Testing the harmonic approximation for a quadratic-plus-quartic potential in three dimensions

(a) A particle in three dimensions has H = −∇² + V with V = r⁴ + 4r² (ħ²/2m = 1). E₀ is its lowest energy with angular momentum ℓ = 1. Let C be the estimate of E₀ from the harmonic approximation at the minimum of V. Prove or refute the claim E₀ ≥ C.
(b) As in (a), with V = 2r⁴ + 4r².

Bounds are rounded outwards (lower ones down, upper ones up). Gaps and percentages come from the rounded numbers as printed.

(a) Writing ψ = rYf(r), with Y a spherical harmonic, makes f a radial function in 5 dimensions, with ∇²f = f″ + 4f′/r and weight r⁴.

V is least at r = 0, where V ≈ 4r², a 5-dimensional oscillator. So C = 5·2 = 10.

For real W(r), integrating ‖f′ + Wf‖² by parts gives H = A†A + U, with A = d/dr + W and U = V + div W − W², where div W = W′ + 4W/r (it is enough to treat f that vanish near r = 0). As A†A ≥ 0, E₀ ≥ inf U, and a number lies under U if the difference can be written with no negative term. With W = ar, U = r⁴ + (4 − a²)r² + 5a, and inf U is largest near a = 2.46. For W = 5r/2,
  div W = 25/2 and W² = 25r²/4
  U = r⁴ − 9r²/4 + 25/2
  U − 719/64 = r⁴ − 9r²/4 + 81/64 = (r² − 9/8)² ≥ 0
so E₀ ≥ 719/64 > 11.2343. That exceeds C, so the claim is true here.

Upper bound. The mean energy of any trial state is at least E₀. The state f = e^(−ar²/2) has ⟨rⁿ⁺²⟩/⟨rⁿ⟩ = (n + 5)/(2a), and kinetic energy 5a/2. So ⟨H⟩ = 5a/2 + 35/(4a²) + 10/a, which has a minimum near a = 2.59, and a = 8/3 gives E₀ ≤ 20/3 + 315/256 + 15/4 = 8945/768 < 11.6472.

A more flexible state does better. Take f = (1 + 2r²/3)φ with φ = e^(−5r²/3), so that f′/φ = −20r³/9 − 2r. Averaging over the normalized φ², ⟨rⁿ⁺²⟩/⟨rⁿ⟩ = 3(n + 5)/20, so ⟨r²⟩ = 3/4, ⟨r⁴⟩ = 63/80, ⟨r⁶⟩ = 1701/1600 and ⟨r⁸⟩ = 56133/32000. Then
  norm = ⟨4r⁴/9 + 4r²/3 + 1⟩ = 7/20 + 1 + 1 = 47/20
  kinetic = ⟨400r⁶/81 + 80r⁴/9 + 4r²⟩ = 21/4 + 7 + 3 = 61/4
  potential = ⟨4r⁸/9 + 28r⁶/9 + 19r⁴/3 + 4r²⟩ = 6237/8000 + 1323/400 + 399/80 + 3 = 96597/8000
and E₀ ≤ (61/4 + 96597/8000)/(47/20) = 4651/400 = 11.6275.

So 11.2343 ≤ E₀ ≤ 11.6275, a gap of 3.4% of the height above the bottom of the well. Numerically (uncertified) E₀ ≈ 11.62409. On the same scale the lower bound misses it by 3.4%, and the upper bounds 11.6472 and 11.6275 by 0.20% and 0.029%. C = 10 lies below the numerical E₀ by 14% of that scale.

(b) V is least at r = 0, where V ≈ 4r², a 5-dimensional oscillator. So C = 5·2 = 10.

With W = ar, U = 2r⁴ + (4 − a²)r² + 5a, and inf U is largest near a = 2.76. For W = 8r/3,
  div W = 40/3 and W² = 64r²/9
  U = 2r⁴ − 28r²/9 + 40/3
  U − 982/81 = 2r⁴ − 28r²/9 + 98/81 = 2(r² − 7/9)² ≥ 0
so E₀ ≥ 982/81 > 12.123. That exceeds C, so the claim is true here.

Upper bound. The state f = e^(−ar²/2) has ⟨rⁿ⁺²⟩/⟨rⁿ⟩ = (n + 5)/(2a), and kinetic energy 5a/2. So ⟨H⟩ = 5a/2 + 35/(2a²) + 10/a, which has a minimum near a = 2.96, and a = 3 gives E₀ ≤ 15/2 + 35/18 + 10/3 = 115/9 < 12.778.

A more flexible state does better. Take f = (1 + 5r²/8)φ with φ = e^(−15r²/8), so that f′/φ = −75r³/32 − 5r/2. Averaging over the normalized φ², ⟨rⁿ⁺²⟩/⟨rⁿ⟩ = 2(n + 5)/15, so ⟨r²⟩ = 2/3, ⟨r⁴⟩ = 28/45, ⟨r⁶⟩ = 56/75 and ⟨r⁸⟩ = 1232/1125. Then
  norm = ⟨25r⁴/64 + 5r²/4 + 1⟩ = 35/144 + 5/6 + 1 = 299/144
  kinetic = ⟨5625r⁶/1024 + 375r⁴/32 + 25r²/4⟩ = 525/128 + 175/24 + 25/6 = 5975/384
  potential = ⟨25r⁸/32 + 65r⁶/16 + 7r⁴ + 4r²⟩ = 77/90 + 91/30 + 196/45 + 8/3 = 491/45
and E₀ ≤ (5975/384 + 491/45)/(299/144) < 12.749.

So 12.123 ≤ E₀ ≤ 12.749, a gap of 4.9% of the height above the bottom of the well. Numerically (uncertified) E₀ ≈ 12.7433. On the same scale the lower bound misses it by 4.9%, and the upper bounds 12.778 and 12.749 by 0.27% and 0.045%. C = 10 lies below the numerical E₀ by 22% of that scale.